Do the singlet and triplet cross? 8 electrons in 6 orbitals of the molecule C=C=NS with its C2–N bond stretched to 1.95 Å, and a second shape

The molecule C₂H₃NS (SMILES C=C=NS, with its heavy atoms numbered from the left), with its C2–N bond stretched from 1.22 to 1.95 Å. We keep 8 electrons in 6 localized RHF/6-31G orbitals, and freeze the other 30. Filled in the mean field: 1 = σ(C2–N), 2 = s(N), 3 = p(N), 4 = p(S). Empty: 5 = p(C2), 6 = σ*(C2–N).
H = Σ h_pq E_pq + ½ Σ (pq|rs) (E_pq E_rs − δ_qr E_ps), where E_pq = a†_p↑ a_q↑ + a†_p↓ a_q↓. It is defined by these rounded integrals, in millihartree, with h_pq = h_qp and (pq|rs) = (qp|rs) = (rs|pq). Any others are small, and are set to zero.
h11 = −3009, h22 = −3835, h33 = −3400, h44 = −2245, h55 = −2239, h66 = −3356, h12 = −179, h16 = 376, h26 = 88, h34 = −107, h35 = 268, h45 = 21
(11|11) = 599, (11|22) = 366, (11|33) = 364, (11|44) = 191, (11|55) = 508, (11|66) = 452, (22|22) = 741, (22|33) = 622, (22|44) = 248, (22|55) = 283, (22|66) = 618, (33|33) = 627, (33|44) = 263, (33|55) = 293, (33|66) = 574, (44|44) = 472, (44|55) = 164, (44|66) = 255, (55|55) = 572, (55|66) = 351, (66|66) = 662
(12|12) = 19, (13|13) = 14, (15|15) = 69, (16|16) = 106, (23|23) = 111, (25|25) = 8, (26|26) = 97, (34|34) = 2, (35|35) = 41, (36|36) = 30, (45|45) = 4, (56|56) = 17
(11|12) = 20, (11|16) = 90, (11|26) = −57, (11|34) = −3, (11|35) = 32, (11|45) = −24, (22|12) = 5, (22|16) = −122, (22|26) = 14, (22|34) = 4, (22|35) = −97, (33|12) = 13, (33|16) = −103, (33|26) = −14, (33|34) = 7, (33|35) = −95, (33|45) = −2, (44|12) = −2, (44|16) = −34, (44|26) = 11, (44|34) = 4, (44|35) = −26, (44|45) = 25, (55|12) = 5, (55|16) = 105, (55|26) = −37, (55|34) = −5, (55|35) = 58, (55|45) = −31, (66|12) = 20, (66|16) = −94, (66|26) = −34, (66|34) = 4, (66|35) = −68, (66|45) = −6
(12|16) = −6, (12|26) = −40, (13|14) = −2, (13|15) = 20, (13|23) = 11, (13|25) = −3, (13|36) = −12, (13|56) = 12, (14|15) = −6, (14|23) = −2, (14|56) = −3, (15|23) = 9, (15|25) = −6, (15|36) = 6, (15|46) = −2, (15|56) = 31, (16|26) = −5, (16|34) = −4, (16|35) = 53, (16|45) = −11, (23|24) = −2, (23|25) = −29, (23|36) = −12, (23|56) = 5, (25|36) = 2, (25|56) = −3, (26|34) = 3, (26|35) = −8, (26|45) = 3, (34|35) = −3, (35|45) = −7, (36|56) = −6

H′ is for the same electrons at another shape. The molecule C₂H₃NS (SMILES C=C=NS, with its heavy atoms numbered from the left), with its C2–N bond stretched from 1.22 to 2.30 Å. Its heavy atoms lie in the xy plane. We keep 8 electrons in 6 localized RHF/6-31G orbitals, and freeze the other 30. Filled in the mean field: 1 = sp(C2), 2 = s(N), 3 = pz(N), 4 = pz(S). Empty: 5 = pz(C2), 6 = p(N).
H′ has the same form, plus the constant −441 for the change in the energy of the nuclei and frozen electrons:
h11 = −2637, h22 = −3793, h33 = −3382, h44 = −2217, h55 = −2032, h66 = −3380, h12 = −95, h16 = 233, h26 = 83, h34 = −97, h35 = 105, h45 = 5
(11|11) = 627, (11|22) = 300, (11|33) = 281, (11|44) = 164, (11|55) = 540, (11|66) = 321, (22|22) = 736, (22|33) = 651, (22|44) = 247, (22|55) = 235, (22|66) = 652, (33|33) = 679, (33|44) = 269, (33|55) = 225, (33|66) = 614, (44|44) = 477, (44|55) = 141, (44|66) = 268, (55|55) = 603, (55|66) = 252, (66|66) = 690
(12|12) = 8, (13|13) = 3, (15|15) = 83, (16|16) = 42, (23|23) = 122, (26|26) = 117, (34|34) = 2, (35|35) = 6, (36|36) = 34, (56|56) = 6
(11|12) = 5, (11|16) = 83, (11|26) = −44, (11|35) = 20, (11|45) = −9, (22|12) = 4, (22|16) = −78, (22|26) = 4, (22|35) = −40, (33|12) = 4, (33|16) = −73, (33|26) = −8, (33|34) = 3, (33|35) = −44, (44|16) = −24, (44|26) = 5, (44|35) = −11, (44|45) = 8, (55|12) = −2, (55|16) = 81, (55|26) = −30, (55|35) = 26, (55|45) = −11, (66|12) = 6, (66|16) = −78, (66|26) = −19, (66|34) = 2, (66|35) = −36
(12|16) = −3, (12|26) = −26, (13|15) = 9, (13|23) = 2, (13|36) = −8, (13|56) = 3, (14|15) = −2, (15|23) = 9, (15|25) = −4, (15|56) = 20, (16|26) = −4, (16|35) = 13, (16|45) = −2, (23|24) = −4, (23|25) = −12, (23|36) = −6, (26|35) = −3, (36|56) = −3

Do the lowest singlet and triplet levels change places between the two shapes? Prove the answer. Only the symmetries named below are compared. The answer is for these Hamiltonians, not the real molecule. The exact low levels and their states were computed first, by diagonalization. No proof relies on them, but they were used to pose the problem, and help to choose the symmetry, where to start and which bounds to try or keep. A ket such as |22u20d⟩ is the normalized, spin-adapted configuration with those occupations n1, n2, …, where u and d are single electrons that raise and lower the running spin by ½ (Condon–Shortley phases, creators in orbital order). Numbers are shown rounded, so 0.00 need not be exactly zero, and bounds are rounded outwards. Any number whose inputs aren't all shown comes from unrounded values, and a list of the lowest or largest may stop within a tie.

Setting up
¹E₁ ≤ ¹E₂ ≤ … are the levels of H on the 105 singlet configurations of 8 electrons.
Measure energies from ⟨222200|H|222200⟩ = −14615. The mean field of |222200⟩, F_pq = h_pq + Σ_r n_r [(pq|rr) − ½(pr|rq)], has F11 = −601, F22 = −752, F33 = −402, F44 = −371, F55 = 135, F66 = 209, F12 = −143 and F34 = −90, with the rest at most 3 in size.
The lowest diagonal energies:
  |222200⟩ at 0
  ⟨22u20d|H|22u20d⟩ = F66 − F33 − (33|66) + 2(36|36) = 209 + 402 − 574 + 2·30 = 97 (p(N) → σ*)
  |220202⟩ at 275
Every term of H conserves the parity of n3 + n4 + n5. ³E₁ ≤ ³E₂ ≤ … are the levels of H on the 54 triplet configurations of 8 electrons with n3 + n4 + n5 odd.
The lowest diagonal energies:
  ⟨22u20u|H|22u20u⟩ = F66 − F33 − (33|66) = 209 + 402 − 574 = 37
  |u222u0⟩ at 228, |222u0u⟩ at 325
Every term of H′ conserves the parity of n3 + n4 + n5. ¹E′₁ ≤ ¹E′₂ ≤ … are the levels of H′ on the 57 singlet configurations of 8 electrons with n3 + n4 + n5 even. In the working for a level of H′, every H and integral refers to H′. The mean field of |222200⟩ in H′ has F11 = −531, F22 = −791, F33 = −428, F44 = −382, F55 = 161, F66 = 137, F12 = −80 and F34 = −90, with the rest at most 3 in size.
The lowest diagonal energies:
  |222200⟩ at 13
  ⟨220202|H′|220202⟩ = 13 + 2F66 − 2F33 + (33|33) + (66|66) − 4(33|66) + 2(36|36) = 13 + 2·137 + 2·428 + 679 + 690 − 4·614 + 2·34 = 124 (pz(N)² → p(N)²)
  |u2d2ud⟩ at 194.5
³E′₁ ≤ ³E′₂ ≤ … are the levels of H′ on the 54 triplet configurations of 8 electrons with n3 + n4 + n5 odd.
The lowest diagonal energies:
  ⟨22u20u|H′|22u20u⟩ = 13 + F66 − F33 − (33|66) = 13 + 137 + 428 − 614 = −36 (pz(N) → p(N))
  |u222u0⟩ at 165, |222u0u⟩ at 264

Second-order estimates
A configuration with coupling r that lies Δ higher should lower a state by the gain √(Δ²/4 + r²) − Δ/2 ≈ r²/Δ. Summed gains steer the work but prove nothing:
  ¹E₁ from |222200⟩: 0 − 11 for |u2u2dd⟩ (r = 81, Δ = 573) − 8.9 for |202202⟩ (r = 97, Δ = 1047) − 30 for the rest = −50
  ³E₁ from |22u20u⟩: 37 − 23.7 for |222u0u⟩ (r = 86, Δ = 288) − 5.9 for |02u22u⟩ (r = 69, Δ = 805) − 14.7 for the rest = −7
  ¹E′₁ from |222200⟩: 13 − 14.8 for |202202⟩ (r = 117, Δ = 908) − 11 for |022220⟩ (r = 83, Δ = 620) − 13.5 for the rest = −26
  ³E′₁ from |22u20u⟩: −36 − 24 for |222u0u⟩ (r = 88, Δ = 300) − 11 for |02u22u⟩ (r = 83, Δ = 633) − 3.0 for the rest = −74

So try to prove ³E₁ − ¹E₁ > 0, which takes a lower bound on ³E₁ and an upper bound on ¹E₁.

A trial state for ¹E₁
Let ψ be the normalized lowest state in a trial space of selected configurations, with the mean μ (an upper bound), the residual r = (H − μ)ψ and the variance σ² = |r|². Select |222200⟩. Then μ = 0.0 and σ² = 39200. Each addition cancels its share of σ², but brings new residuals.
Candidates to add:
  |220220⟩: r = 41, Δ = 1183, gain 1.4, share 4%
  |220202⟩: r = 30, Δ = 275, gain 3.2, share 2%
  |202202⟩ (s(N)² → σ*²): r = 97, Δ = 1047, gain 8.9, share 24%
  |u2u2dd⟩ (σ p(N) → p(C2) σ*): r = 81, Δ = 573, gain 11, share 17%
  |u2d2ud⟩: r = −59, Δ = 389, gain 8.8, share 9%
  |022220⟩ (σ² → p(C2)²): r = 69, Δ = 749, gain 6.3, share 12%
  |022202⟩ (σ² → σ*²): r = 106, Δ = 1285, gain 8.7, share 29%
This step's goal is to bring the upper bound on ¹E₁ below −35.2. Steps of fewer configurations were tried first, but the best of each size falls short of that. Add all but |220220⟩ and |220202⟩, the best five of these for μ. Then μ = −38.76 and σ² = 9020.

A lower bound on ³E₁
The bootstrap bounds an operator from below by writing it, at fixed electron number and spin, as a constant plus spin-summed squares |O|² = O†O of combinations of aa, a†a† or a†a (the P, Q and G conditions). Its certificates are checked exactly but not printed. The bootstrap of H itself gives ³E₁ ≥ −33. Below, P†_pq creates a normalized singlet pair. In |22u20u⟩ the squares add up to 70, with 25 from densities, 4 from spin densities, 24 from hole pairs and the rest from electron pairs. That includes 17 from 120|E_16 + 0.7(n1 − 2) + 0.7n5 − 0.5(n3 − 1) + 0.3E_61 + …|² and 10 from 38|P†_22 − P†_11 − 0.9P†_45 − 0.7P†_35 − 0.6P†_16 + …|².

Hence ³E₁ − ¹E₁ ≥ −33 + 38.7 = 5.7, which is above 0. At the first shape the singlet is lower.

So try to prove ³E′₁ − ¹E′₁ < 0, which takes an upper bound on ³E′₁ and a lower bound on ¹E′₁.

A trial state for ³E′₁
Select |22u20u⟩. Then μ = −36.0 and σ² = 16230.
Candidates to add:
  |222u0u⟩ (pz(S) → pz(N)): r = 88, Δ = 300, gain 24, share 48%
  |02u22u⟩ (sp(C2)² → pz(C2)²): r = 83, Δ = 633, gain 11, share 42%
Add |222u0u⟩, the best one of these for μ. Then μ = −59.9 and σ² = 8770. Instead, |02u22u⟩ gives μ = −46.7, σ² = 10900.

A lower bound on ¹E′₁
The bootstrap of H′ itself gives ¹E′₁ ≥ −35.3. Below, S_pq = ½ a†_p σ a_q is a spin density. In |222200⟩ the squares add up to 48.3, with 8 from densities, 7 from spin densities, 26 from hole pairs and the rest from electron pairs. That includes 19 from 509|P†_22 + 0.3P†_11 − 0.2P†_26 + 0.2P†_33 + 0.2P†_66 + …|² and 5.1 from 30|S_41 − 0.7S_15 − 0.6S_36 + 0.4S_25 + 0.3S_63 + …|².

Hence ³E′₁ − ¹E′₁ ≤ −59.9 + 35.3 = −24.6, which is below 0. At the second shape the triplet is lower. So they change places.